Ground state of 6 logarithmic charges on the interval (−1, 1) beside 3 fixed charges

6 classical unit charges move on the interval (−1, 1), with the pair energy −ln|x − x′|. Each also has the energy U(x) = −(1/2) ln|x + 1| − 5 ln|x| − 3 ln|x − 1|, from a charge 1/2 fixed at −1, a charge 5 fixed at 0 and a charge 3 fixed at 1. Find the lowest energy E₀, and how many charges lie on each side of 0.

Bounds, including the cost of any other n, are rounded outwards (lower ones down, upper ones up). Gaps come from the printed bounds.

With the order fixed, and the number n of charges left of 0, every term is convex, so the energy lies above its tangent plane and a stationary point is that sector's minimum. Following Stieltjes, let y = Π(x − x_i). The force on x_i from the other mobile charges is y″/(2y′), and must equal U′ = −(1/2)/(x + 1) − 5/x − 3/(x − 1). So (x³ − x)y″ + (17x² + 5x − 10)y′ vanishes at all 6 zeros of y, and is a multiple of y. The leading power fixes the factor as 132x + λ, with λ still free.

Moving 132xy to the left leaves a tridiagonal eigenvalue problem for λ:
1 ↦ −132x
x ↦ −115x² + 5x − 10
x² ↦ −96x³ + 10x² − 22x
x³ ↦ −75x⁴ + 15x³ − 36x²
x⁴ ↦ −52x⁵ + 20x⁴ − 52x³
x⁵ ↦ −27x⁶ + 25x⁵ − 70x⁴
x⁶ ↦ 30x⁶ − 90x⁵
The leading minors of λ minus this matrix, by the three-term recursion, are
λ
λ² − 5λ − 1320
λ³ − 15λ² − 3800λ + 13200
λ⁴ − 30λ³ − 7031λ² + 87480λ + 4363920
λ⁵ − 50λ⁴ − 10331λ³ + 286600λ² + 17434320λ − 138758400
λ⁶ − 75λ⁵ − 12721λ⁴ + 654075λ³ + 35862160λ² − 893043600λ − 12415708800
λ⁷ − 105λ⁶ − 12901λ⁵ + 1157205λ⁴ + 41344240λ³ − 2665346400λ² − 27989798400λ + 709654176000

The last has 7 real roots. Each gives a y with a different n, as isolating its zeros in interval arithmetic shows, so every sector is covered. Σx and E use the unrounded zeros.
λ | Σx | zeros | n | E, at least
−89.978 | −4.444 | −0.988, −0.936, −0.845, −0.721, −0.567, −0.387 | 6 | 28.3908
−55.186 | −3.155 | −0.986, −0.925, −0.818, −0.668, −0.477, 0.718 | 5 | 22.4653
−21.07 | −1.891 | −0.983, −0.909, −0.777, −0.585, 0.577, 0.785 | 4 | 20.791131
13.205 | −0.622 | −0.978, −0.884, −0.707, 0.463, 0.66, 0.824 | 3 | 23.2170
48.451 | 0.683 | −0.97, −0.835, 0.372, 0.553, 0.713, 0.85 | 2 | 29.8066
85.318 | 2.049 | −0.95, 0.302, 0.462, 0.614, 0.751, 0.87 | 1 | 40.8139
124.26 | 3.491 | 0.248, 0.388, 0.527, 0.66, 0.781, 0.886 | 0 | 56.7420
Each sector attains its E, so 20.791131 ≤ E₀ ≤ 20.791132, with n = 4. Any other n costs at least 1.6 more. For n = 4, y ≈ x⁶ + 1.891x⁵ − 0.05498x⁴ − 1.795x³ − 0.6448x² + 0.3878x + 0.1841.

Cluster bounds, for comparison. Averaging over all subsets of m charges, E is 30/(m(m − 1)) times the mean energy of a subset in the weaker field tU, with t = (m − 1)/5. The same equation gives a subset's minimum. The last column is the gap per pair, relative to the unit coupling.
m | t | best positions | minimum | factor | lower bound | gap
2 | 1/5 | −0.949, 0.71 | 0.47490 | 15 | 7.123 | 91%
3 | 2/5 | −0.971, −0.696, 0.715 | 2.77544 | 5 | 13.877 | 46%
4 | 3/5 | −0.979, −0.84, −0.58, 0.717 | 7.15637 | 5/2 | 17.890 | 19%
5 | 4/5 | −0.978, −0.867, −0.657, 0.555, 0.79 | 13.25903 | 3/2 | 19.888 | 6.0%